Bounds on ground-state correlations in the Hubbard model on the dimerized zigzag ladder at n = 1

Spin-½ electrons move on an infinite one-dimensional lattice with sites A and B in each cell. Each cell's bonds, with the far end's cell offset in brackets, are of three types:
  α (strong): A–B, with t = 1
  β (weak): B–A(1), with t = 0.3
  γ (second neighbours): A–A(1), B–B(1), with t = −0.5
Each site has four bonds.

  H = −Σ_bonds t T_ij + Σ_sites U d_i,

with T_ij = Σ_σ (c†_iσ c_jσ + h.c.), n_i = n_i↑ + n_i↓ and d_i = n_i↑ n_i↓. Here U = 2. There is n = 1 electron per site, and e is the ground-state energy per site. What can be proved about ⟨d(A0)⟩ and ⟨T(A0,B0)⟩ and about other local means, in any ground state averaged over the translations and point symmetries of H? Sites are named by position, so B1 is site B of cell 1.

Bounds and proved ranges are rounded outwards (lower ends down, upper ends up), and a tiny safety margin can shift even round values. Percentages and ratios come from the printed numbers.

Averaging also over spin rotations changes none of the means bounded here. The state's expectation values (moments) have the given density, and obey four more kinds of constraint. Minimizing and maximizing a mean over all symmetric moments that do so is a semidefinite program, whose dual certifies the range.

Positivity: ⟨O†O⟩ ≥ 0 for every O on one bond, and for all linear combinations of the following. Operators are taken from windows: those of radius 0 to 2, counted in bonds, around the sites A0 B0 A1 hold 3, 7 and 11 sites. The largest supplies c_i; b_i. That of radius 0 supplies S_i; {n_i, n_i²}; c_i c_i; c†_i c_j; c_i c_j; ñ_i c_j; S_i c_j; c†_i c_j c_j; S_i S_j; c†_i c_j c_k; S_i b_j; ñ_i ñ_j c_k. Here a pair i, j is a bond; a triple i, j, k is any three connected sites; ñ_i = n_i − 1; b_iσ = (2n_i,−σ − 1)c_iσ; S is the spin. Adjoints and all spin components are included. Positivity is also imposed for all O on the sites A0 B0 A1, A0 B0 B1, A0 A1 A2 and B0 A1 A2. These involve 660 moments and give e ≥ −0.6693.

Energy: a ground state lies below every trial state. Uncorrelated sites, filled at random so as to minimize just the on-site terms, have energy 0. A Hartree–Fock state in a doubled cell (local spins up to 0.28, hardly any net spin) gives e ≤ −0.5797. Matrix-product states of bond dimension 16, 40 and 100 give e ≤ −0.6510, −0.6522 and −0.6523. So the moments' energy is held below −0.6523.

Stationarity: ⟨[H, O]⟩ = 0 for every number-conserving O. A search among O of low degree gave 33 independent equations with no new moments, raising the bound to −0.6677. Of five simple examples, the two most violated without stationarity follow. We write P_ij = c†_i↑ c†_i↓ c_j↓ c_j↑ + h.c., X_ij = Σ_σ (c†_iσ c_jσ + h.c.) n_i,−σ, Y_ij = Σ_σ (c†_iσ c_jσ + h.c.)(n_i,−σ − n_j,−σ)², S_ij = ½ c†_i σ c_j + h.c. (σ being the Pauli matrices) and R_kij = c†_k↑ c†_k↓ (c_i↓ c_j↑ + c_j↓ c_i↑) + h.c.
O = Σ_σ n_i,−σ c†_iσ c_jσ − h.c., with i = B0, j = A0, gives after merging equivalent terms
  4⟨d(A0)⟩ − ⟨n(A0) n(B0)⟩ + 4⟨S(A0)·S(B0)⟩ + 2⟨P(A0,B0)⟩ + ⟨Y(A0,B0)⟩ + 0.3⟨X(A0,A1)⟩ − 0.5⟨X(A0,B1)⟩ − 0.5⟨X(B0,A1)⟩ + 0.25⟨n(A0) T(B0,A1)⟩ − 0.15⟨n(B0) T(A0,A1)⟩ − ⟨S(A0)·S(B0,A1)⟩ + 0.6⟨S(B0)·S(A0,A1)⟩ − 0.5⟨R(A0,B0,A1)⟩ + 0.3⟨R(B0,A0,A1)⟩ + 0.25⟨n(B0) T(A0,B1)⟩ − ⟨S(B0)·S(A0,B1)⟩ − 0.5⟨R(B0,A0,B1)⟩ = 0.
Without stationarity, the moments found at the lowest and highest ⟨d(A0)⟩ make it −0.68 and 0.59.
O = Σ_σ n_i,−σ c†_iσ c_jσ − h.c., with i = A1, j = A2, gives after merging equivalent terms
  −2⟨d(A1)⟩ + 0.3⟨X(A1,B1)⟩ + 0.5⟨n(A1) n(A2)⟩ − 2⟨S(A1)·S(A2)⟩ − ⟨P(A1,A2)⟩ + ⟨X(A1,A2)⟩ − ⟨X(A2,A1)⟩ + ⟨Y(A1,A2)⟩ + ⟨X(A1,B2)⟩ − 0.5⟨X(A0,A2)⟩ − 0.5⟨n(A1) T(B1,A2)⟩ + 2⟨S(A1)·S(B1,A2)⟩ + ⟨R(A1,B1,A2)⟩ + 0.25⟨n(A1) T(A0,A2)⟩ − ⟨S(A1)·S(A0,A2)⟩ − 0.5⟨R(A1,A0,A2)⟩ − 0.15⟨n(A1) T(B0,A2)⟩ + 0.6⟨S(A1)·S(B0,A2)⟩ + 0.3⟨R(A1,B0,A2)⟩ = 0.
Without stationarity, the moments found at the lowest and highest ⟨d(A0)⟩ make it 0.09 and −0.18.

Stability: the state is a ground state of H − μN for some chemical potential μ, so ⟨O†[H − μN, O]⟩ ≥ 0. This is imposed for linear combinations of one-site operators from the window of radius 0. Since μ is unknown, they have to conserve N. For Hermitian O it is the sum rule ⟨[O, [H, O]]⟩ ≥ 0:
  O = d(A1) gives ⟨X(A1,B1)⟩ − 0.5⟨X(A1,A2)⟩ − 0.5⟨X(A2,A1)⟩ + 0.3⟨X(B0,A1)⟩ ≥ 0;
  O = n(A1) gives ⟨T(A1,B1)⟩ − ⟨T(A1,A2)⟩ + 0.3⟨T(B0,A1)⟩ ≥ 0.

The table has the proved ranges as constraints are added, and then as some are weakened again.
constraints | ⟨d(A0)⟩ | ⟨T(A0,B0)⟩ | seconds
single bonds and energy | 0.0109 to 0.4371 | −0.482 to 2.000 | <0.1
positivity and energy | 0.0971 to 0.1687 | 1.082 to 1.770 | 2
+ stationarity | 0.1213 to 0.1544 | 1.157 to 1.705 | 2
+ stability | 0.1213 to 0.1544 | 1.157 to 1.705 | 2
all four, with the mean-field ceiling −0.5797 | 0.0995 to 0.2052 | 0.685 to 1.734 | 2
no energy ceiling | 0.0000 to 0.5001 | −0.458 to 1.734 | 2
no energy ceiling and no stability | 0.0000 to 0.5001 | −1.736 to 1.734 | 2
For ⟨d(A0)⟩, stationarity narrows the range by 54%. With no ceiling it is 15 times as wide. For ⟨T(A0,B0)⟩, stationarity narrows the range by 20%. With no ceiling it is 4.0 times as wide, and there stability cuts 37% of the range.

With all constraints, the proved ranges are these, beside uncertified values.
mean | bonds apart | proved range | best trial state | mean field
⟨d(A0)⟩ | 0 | 0.1213 to 0.1544 | 0.1329 | 0.1706
⟨T(A0,B0)⟩ | 1 | 1.157 to 1.705 | 1.650 | 1.382
⟨T(A0,A1)⟩ | 1 | −0.623 to −0.068 | −0.123 | −0.406
⟨T(B0,A1)⟩ | 1 | 0.133 to 0.328 | 0.211 | 0.178
⟨S(A0)·S(A1)⟩ | 1 | −0.216 to 0.018 | −0.042 | −0.094
⟨S(B0)·S(A1)⟩ | 1 | −0.050 to 0.110 | 0.029 | 0.081
⟨S(A0)·S(B0)⟩ | 1 | −0.536 to −0.243 | −0.520 | −0.259
⟨n(A0) n(A1)⟩ | 1 | 0.920 to 1.026 | 0.996 | 0.978
⟨n(A0) n(B0)⟩ | 1 | 0.750 to 0.868 | 0.766 | 0.761
⟨n(B0) n(A1)⟩ | 1 | 0.930 to 1.029 | 0.988 | 0.978
⟨P(A0,B0)⟩ | 1 | 0.134 to 0.249 | 0.234 | 0.239
⟨P(A0,A1)⟩ | 1 | −0.023 to 0.066 | −0.00007 | 0.019
⟨P(B0,A1)⟩ | 1 | −0.048 to 0.034 | −0.001 | −0.014

The sign of the spin correlation is antiferromagnetic for ⟨S(A0)·S(B0)⟩, and left open for ⟨S(A0)·S(A1)⟩ and ⟨S(B0)·S(A1)⟩. The ranges prove, for instance, ⟨T(A0,B0)⟩ > ⟨T(B0,A1)⟩, ⟨S(A0)·S(A1)⟩ > ⟨S(A0)·S(B0)⟩, ⟨S(B0)·S(A1)⟩ > ⟨S(A0)·S(B0)⟩ and ⟨n(A0) n(A1)⟩ > ⟨n(A0) n(B0)⟩. They exclude the mean-field value of ⟨d(A0)⟩. The energy itself is known to 2.4% of the 0.6523 gained over the uncorrelated sites: −0.6677 ≤ e ≤ −0.6523.